Bound states of a network with one attractive vertex and two leads

The wires are AB, DF of length 1; AF, BC, BD, BE of length 2. Half-infinite leads start at F (two of them). A continuous ψ has the energy ∫ψ′² + Σαψ(vertex)², with α = −1/2 at F; α = 1 at B, C and E; α = 2 at A; α = 3 at D. Count the levels λ = −κ² below the continuum, and bound them.

Bounds on λ and κ are rounded outwards (lower ones down, upper ones up).

For given vertex values, named after the vertices, the least energy is approached with ψ linear on the wires and nearly constant on the leads:

7A²/2 + 7B²/2 + 3C²/2 + 9D²/2 + 3E²/2 + F² − 2AB − AF − BC − BD − BE − 2DF
= (3/2)(C − B/3)² + (3/2)(E − B/3)² + (7/2)(A − 2B/7 − F/7)² + (121/42)(B − 21D/121 − 6F/121)² + (534/121)(D − 62F/267)² + (365/534)F².

No square is negative, so nothing lies below zero.

Cutting every wire at its midpoint lowers all levels, and forcing ψ = 0 at a vertex's neighbours raises the lowest. Either way, each attractive vertex is left at the centre of a star, whose κ solves one equation.

vertex | cut star | pinned star
F | κ[2 + tanh(κ/2) + tanh(κ)] = 1/2, κ ≤ 0.216 | unbound: Σ1/ℓ = 3/2 ≥ 1/2

So the stars only exclude levels below −0.0467.

With R the inverse of the zero-energy form's matrix, changing one α by −1/Rᵥᵥ makes that form singular, and a level passes through zero.

vertex | α | Rᵥᵥ | the count becomes
A | 2 | 26/73 | 1 for α < −21/26 ≈ −0.808
B | 1 | 267/730 | 1 for α < −463/267 ≈ −1.73
C | 1 | 0.7073 | 1 for α < about −0.414
D | 3 | 223/730 | 1 for α < −61/223 ≈ −0.274
E | 1 | 0.7073 | 1 for α < about −0.414
F | −1/2 | 534/365 | 1 for α < −316/267 ≈ −1.18